Bounds on the charge gap of a C₁₀H₁₀ hydrocarbon with one triangle in the Hubbard model

The molecule is C₁₀H₁₀, with the SMILES C=CC=C1C(=C)C1=CC=C. Its 10 carbons, numbered in that order, have one π orbital each, and the 10 bonds are 1–2–3–4–5–6, 7–8–9–10, 4–7 and 5–7. The Hamiltonian is H = −t Σ hᵢⱼ + U Σ nᵢ↑nᵢ↓, where hᵢⱼ = Σσ (c†ᵢσ cⱼσ + h.c.) hops along a bond. Here t = 1 and U = 1.5, so energies are in units of t.

E(N) is the lowest energy of this finite lattice model with N π electrons and any spin. We bound Δ = E(11) + E(9) − 2E(10), the model's ionization energy less its electron affinity.

Bounds are rounded outwards (lower ones down, upper ones up). Differences and percentages come from the printed numbers.

The Hückel levels are −2.4711, −1.5321, −1.3422, −0.5030, −0.3473, 0.2635, 1, 1.2921, 1.7608 and 1.8794, so 10 free electrons close a shell below a gap of 0.6108. Atom by atom, the frontier orbitals are (0.46, 0.16, −0.41, −0.30, 0, 0, 0.30, 0.41, −0.16, −0.46) at −0.3473 and (0.42, −0.11, −0.39, 0.21, 0.12, −0.46, 0.21, −0.39, −0.11, 0.42) at 0.2635.

energy | N = 9 | N = 10 | N = 11 | second difference
free electrons | −12.0441 | −12.3914 | −12.1279 | 0.6108
least interaction energy | 0 | 0 | 1.5 | 1.5
best determinant found (upper bounds) | −9.103 | −8.631 | −7.634 | 0.525
Lanczos vector (upper bounds) | −9.473 | −9.107 | −8.002 | 0.739

The Lanczos vectors have spins 1/2, 0 and 1/2. To prove Δ > 0, lower bounds on E(9) and E(11) must add up to more than 2×(−9.107) = −18.214. For each N we minimize ⟨H⟩ over moments for which ⟨A†B⟩ is a positive semidefinite matrix and ⟨A†(Σnᵢ − N)⟩ = 0, averaging over the symmetry (1↔10, 2↔9, 3↔8, 4↔7), and verify the dual solution in interval arithmetic. For N = 9 and 11 every multiplet has a member with total Sᶻ = ½, so that is fixed too. Rung 0 draws A and B from 1, cᵢσ, nᵢ, nᵢ↑nᵢ↓, cᵢ↑cᵢ↓ and the spins Sᵢ, and each later rung adds a family, all together with adjoints, spin-rotated images and i ↔ j.

rung | added | most moments | seconds | E(9) ≥ | E(10) ≥ | E(11) ≥ | Δ ≥ | Δ ≤
0 | – | 331 | 0.6 | −12.038 | −12.359 | −10.617 | −4.441 | 7.243
1 | nᵢ↓cᵢ↑ on the 10 atoms | 473 | 0.8 | −9.891 | −9.428 | −8.289 | 0.034 | 1.381
2 | Sᶻᵢcⱼ↑ + S⁻ᵢcⱼ↓ on the 10 bonds | 982 | 3.6 | −9.649 | −9.240 | −8.128 | 0.437 | 1.005
3 | Sᶻᵢcₖ↑ + S⁻ᵢcₖ↓ on the 10 pairs i, k two bonds apart | 1844 | 20 | −9.581 | −9.169 | −8.081 | 0.552 | 0.863
4 | c†ⱼ↓cᵢ↑cᵢ↓ on the 10 bonds | 2859 | 55 | −9.564 | −9.165 | −8.068 | 0.582 | 0.855
5 | c†ᵢσ cⱼσ′ and cᵢσ cⱼσ′ on the 10 bonds | 3450 | 66 | −9.542 | −9.154 | −8.049 | 0.623 | 0.833

Rung 1 is the first to prove Δ > 0. By the last, 10 electrons are favoured over both 9 and 11 for every chemical potential between −9.107 + 9.542 = 0.435 and −8.049 + 9.107 = 1.058. From rung 5 on, the interaction provably widens the free gap of 0.6108. Rung 3 shows that the determinants' 0.525 is too low. The last brackets on the three energies are 0.069, 0.047 and 0.047 wide, which makes that on Δ 0.210 wide, or 28% of the trial states' |Δ|.

Rung 4 gives these bounds when it is told less about the sector.

rung 4 with | E(9) ≥ | E(10) ≥ | E(11) ≥ | Δ ≥ | Δ ≤
no condition on Sᶻ | −9.595 | −9.165 | −8.109 | 0.510 | 0.855
only ⟨Σnᵢ⟩ = N | −9.595 | −9.165 | −8.109 | 0.510 | 0.855

These are some of the last rung's uncertified moments, with the symmetry-averaged trial states' in brackets.

moment | N = 9 | N = 10 | N = 11
⟨n₁⟩ | 0.895 (0.886) | 1.014 (1.014) | 1.135 (1.136)
⟨n₂⟩ | 0.938 (0.938) | 1.000 (1.001) | 1.055 (1.050)
⟨n₃⟩ | 0.905 (0.900) | 1.032 (1.033) | 1.170 (1.174)
⟨n₄⟩ | 0.814 (0.811) | 0.943 (0.946) | 1.027 (1.024)
⟨n₅⟩ | 0.917 (0.931) | 0.961 (0.959) | 1.016 (1.015)
⟨n₆⟩ | 0.979 (0.998) | 1.060 (1.053) | 1.210 (1.216)
Σ⟨nᵢ↑nᵢ↓⟩ | 1.356 (1.431) | 1.819 (1.874) | 2.418 (2.477)

For other values of U rung 3 gives:

U | E(9) | E(10) | E(11) | Δ ≥ | trial Δ | Δ ≤
1 | [−10.291, −10.234] | [−10.127, −10.096] | [−9.325, −9.285] | 0.576 | 0.673 | 0.735
2 | [−8.964, −8.801] | [−8.316, −8.221] | [−6.934, −6.807] | 0.544 | 0.834 | 1.024
4 | [−7.201, −6.867] | [−5.799, −5.616] | [−3.099, −2.791] | 0.932 | 1.574 | 1.940
8 | [−5.476, −5.046] | [−3.352, −3.200] | [2.631, 3.080] | 3.555 | 4.434 | 4.738
16 | [−4.237, −3.834] | [−1.734, −1.665] | [11.816, 12.273] | 10.909 | 11.769 | 11.907